Ground state of 25 particles with the Riesz repulsion 1/r² in a 3D harmonic trap

25 identical classical particles move in 3 dimensions, each with the energy U = ρ²/2 at distance ρ from the centre. Each of the 300 pairs adds v = 1/r², with r the straight-line distance. Enclose the lowest energy E₀ over all configurations.

Bounds are rounded outwards (lower ones down, upper ones up). Gaps come from the printed bounds, and shares of the gap are rounded so that they add up.

The tangent in r² at r = 2.66 gives v ≥ 0.28266 − 0.019975r² (rounded outwards). As Σ_pairs r² ≤ 25 Σρ², each particle is left with U − 0.499375ρ² ≥ 0, and E₀ ≥ 84.7.

The best of 600 numerical descents (point group C3v), with its particles grouped by ρ, and with distances and energies from the unrounded positions:
particles | ρ | nearest r | ΣU | Σv within
3 | 0.817 | 1.415 | 1.0013 | 1.4981
22 | 2.05 to 2.26 | 1.52 to 1.63 | 51.2524 | 36.0427
Pairs between rows add 14.7129. The total, verified and rounded up, gives E₀ ≤ 104.508.

Let K(x, x′) = Σ_m K_m(ρ, ρ′) P_m(cos γ), with Legendre polynomials of the angle γ at the centre. If each K_m is a positive semidefinite form in a few functions of ρ, then Σ_ij K, with i = j included, is a sum of squares. Subtracting it and sharing the one-body terms among the pairs gives E₀ ≥ 300 min [v − 2K(x, x′) + W(x) + W(x′)] with W = [U − K(x, x)]/24. With functions adapted to the trial configuration above, a semidefinite program picks K at sampled positions, and the minimum is then bounded rigorously on small cells, and far out by the growth of U. Its dual, the relaxed optimum, is a pair distribution that no configuration need have. The table gives its (uncertified) particle count and mean ρ in zones cut midway between the rows above. Gaps are relative to 25a|v′(a)| = 19.8, with a = 1.59 the median nearest distance.
functions for m = 0, 1, … | relaxed optimum | lower bound | gap | seconds
3 1 1 1 | 1.89 at 0.96, 23.11 at 1.85 | 92.7 | 60% | 6.2
4 2 2 1 1 1 | 0.8 at 0.52, 24.2 at 1.99 | 100.94 | 18% | 6.8
5 3 3 2 2 1 1 | 3.44 at 0.97, 21.56 at 2.14 | 103.913 | 3.0% | 6.7
6 4 3 3 2 2 2 1 1 1 | 3.64 at 0.93, 21.36 at 2.17 | 104.278 | 1.2% | 8.7
6 5 4 4 3 3 3 2 2 1 1 1 1 | 3.32 at 0.87, 21.68 at 2.17 | 104.354 | 0.78% | 9.4

A harmonic costs nothing on a thin shell where its own sum vanishes. On the trial's largest row, the unrounded angles give Σ_ij P_m(cos γ) = 1×10⁻⁵, 0.05, 0.17, 0.08, 0.09, 0.09, 8.87, 81.32, 64.07, 2.54, 3.62, 9.42 for m = 1 to 12. Of the best kernel's gap of 0.154 (with shares from unrounded values), 27% is the trial's Σ_ij K, led by m = 7 (16%). Passing from sampled positions to whole cells loses 13%, and the rest is pairs above the minimum.

The number n of particles with ρ < 1.4375 is 3 in the trial and 3.32 in the best kernel's relaxed optimum. Once n is fixed, pairs with two, one or no particles there can have separate minima. For n = 3 a new kernel gives 3 × 0.337364 + 66 × 0.347806 + 231 × 0.348051 ≥ 104.367. One more kernel is made for n = 0 to 2 together and one for n = 4 to 25 together (24 s in all), and each n takes the best bound from any kernel, the earlier ones included:
n | E, at least
0 | 104.626
1 | 104.546
2 | 104.439
3 | 104.367
4 | 104.380
5 | 104.440
6 to 25 | 104.510
Bounds above 104.508 rule out all but n = 2 to 5 for a ground state. In all, 104.367 ≤ E₀ ≤ 104.508, a gap of 0.71% against the tangent's 100%.